Free energy of a mixed-spin Heisenberg cluster of seven sites

Quantum spins a, b, c, d, e, g of size 1/2 and f of size 2 have H = ΣJ S·S′ = a·b + a·e + a·f + b·c + b·f + c·d + c·f + d·e + d·g + f·g. With ħ and Boltzmann's constant 1, bound F = −T ln Z at T = 2.

Bounds are rounded outwards (lower ones down, upper ones up), and the gaps between them come from the printed numbers.

There are 2⁶ × 5 = 320 states. With X = S(S + 1) = 3/4 and 6, the means mₙ of Hⁿ over them are m₁ = 0, m₂ = ΣJ²XX′/3 = (6×(3/4)² + 4×(3/4)×6)/3 = 57/8 and, with two triangles, abf and bcf, m₃ = (2/3)ΣΠ(JX) − ΣJ³XX′/6 = (2/3)(2×27/8) − (171/8)/6 = 15/16. Exact integer traces give the next ones as 501/4, 2487/128, 190221/64, −17535/1024.

Adding angular momenta, (a·b + a·f + b·f) ≥ −11/4, e·(a + d) ≥ −1, c·(b + d + f) ≥ −2 and g·(d + f) ≥ −7/4, so H ≥ −15/2. Parallel spins give the ceiling 11/2.

Z/320 is the mean over the spectrum of φ(x) = exp(−(1/2)x), whose derivatives alternate in sign. A Gauss, Radau or Lobatto rule replaces the spectrum by a few weighted nodes with the same first K moments. It fixes none, one or both of those two ends as nodes, and the others are the roots of an orthogonal polynomial. By Hermite's remainder it overestimates Z if it has a node at −15/2, and otherwise underestimates it.
K = 2: Radau gives (19/169) φ(−15/2) + (150/169) φ(19/20) ≈ 4.780 + 0.552, so F ≥ −14.885.
   Radau gives (242/299) φ(−57/44) + (57/299) φ(11/2) ≈ 1.547 + 0.012, so F ≤ −12.424.
K = 3: Lobatto gives 0.050997 φ(−15/2) + 0.8136 φ(−81/182) + 0.1354 φ(11/2) ≈ 2.168 + 1.016 + 0.009, so F ≥ −13.859.
   Gauss, from the roots of 152x² − 20x − 1083, gives 0.5123 φ((5 − √41179)/76) + 0.4877 φ((5 + √41179)/76) ≈ 1.884 + 0.124, so F ≤ −12.930.
K = 4: Radau, from the roots of 10156x² − 17200x − 57291, gives 0.023438 φ(−15/2) + 0.617399 φ(−1.67475) + 0.3592 φ(3.368) ≈ 0.9966 + 1.4264 + 0.0667, so F ≥ −13.361.
   Radau, from the roots of 4540x² + 11036x − 17277, gives 0.31571 φ(−3.5138) + 0.60092 φ(1.0830) + 0.08337 φ(11/2) ≈ 1.8294 + 0.3497 + 0.0053, so F ≤ −13.099.
K = 5: Lobatto, from the roots of 414208x² + 406466x − 1843485, gives 0.011735 φ(−15/2) + 0.42281 φ(−2.6566) + 0.49645 φ(1.6753) + 0.069009 φ(11/2) ≈ 0.499 + 1.596 + 0.215 + 0.004, so F ≥ −13.215.
   Gauss, from the roots of 53584x³ + 2688x² − 942304x − 69387, gives 0.19782 φ(−4.182) + 0.59504 φ(−0.07364) + 0.20714 φ(4.205) ≈ 1.601 + 0.617 + 0.025, so F ≤ −13.152.
K = 6: Radau, from the roots of x³ − 1.747266x² − 14.54146x + 8.844562, gives 0.0066307 φ(−15/2) + 0.292951 φ(−3.36144) + 0.5414 φ(0.5811) + 0.1590 φ(4.528) ≈ 0.2819 + 1.5730 + 0.4049 + 0.0165, so F ≥ −13.182.
   Radau, from the roots of x³ + 3.367x² − 9.523x − 13.92, gives 0.1189 φ(−4.754) + 0.4967 φ(−1.153) + 0.3299 φ(2.540) + 0.05452 φ(11/2) ≈ 1.281 + 0.884 + 0.093 + 0.003, so F ≤ −13.168.

Twenty traces took 0.03 s. Gaps are relative to −T ln 320 − F, which is 1.64 at the last row's midpoint.
K | F ≥ | F ≤ | gap
6 | −13.182 | −13.168 | 0.85%
7 | −13.1738 | −13.1713 | 0.15%
8 | −13.17247 | −13.17206 | 0.025%
9 | −13.172223 | −13.172163 | 0.0037%
10 | −13.1721913 | −13.1721828 | 0.00052%
11 | −13.17218575 | −13.17218480 | 5.8×10⁻⁵%
For the lower bound at K = 6, the bond-by-bond floor −21/2 gives −13.197, and the floor −6.40 from a certified diagonalization gives −13.178.

The susceptibility has χT = tr M²e^(−H/T)/Z, with M = ΣSᶻ. The same rules bound that trace, on the spectrum weighted by M², and it is divided by the opposite bound on Z. The mean of M² over all states is ΣX/3 = 7/2, that of M²H is (2/9)ΣJXX′ = 19/4, and higher powers of H give 59/2, 5881/64, 36743/64, 290903/128. With K = 12:
T | F ≥ | F ≤ | χT ≥ | χT ≤
8 | −46.588 | −46.587 | 2.945 | 2.946
4 | −23.939 | −23.938 | 2.476 | 2.477
2 | −13.173 | −13.172 | 1.784 | 1.785
1 | −8.578 | −8.577 | 1.059 | 1.061
1/2 | −7.00 | −6.97 | 0.52 | 0.61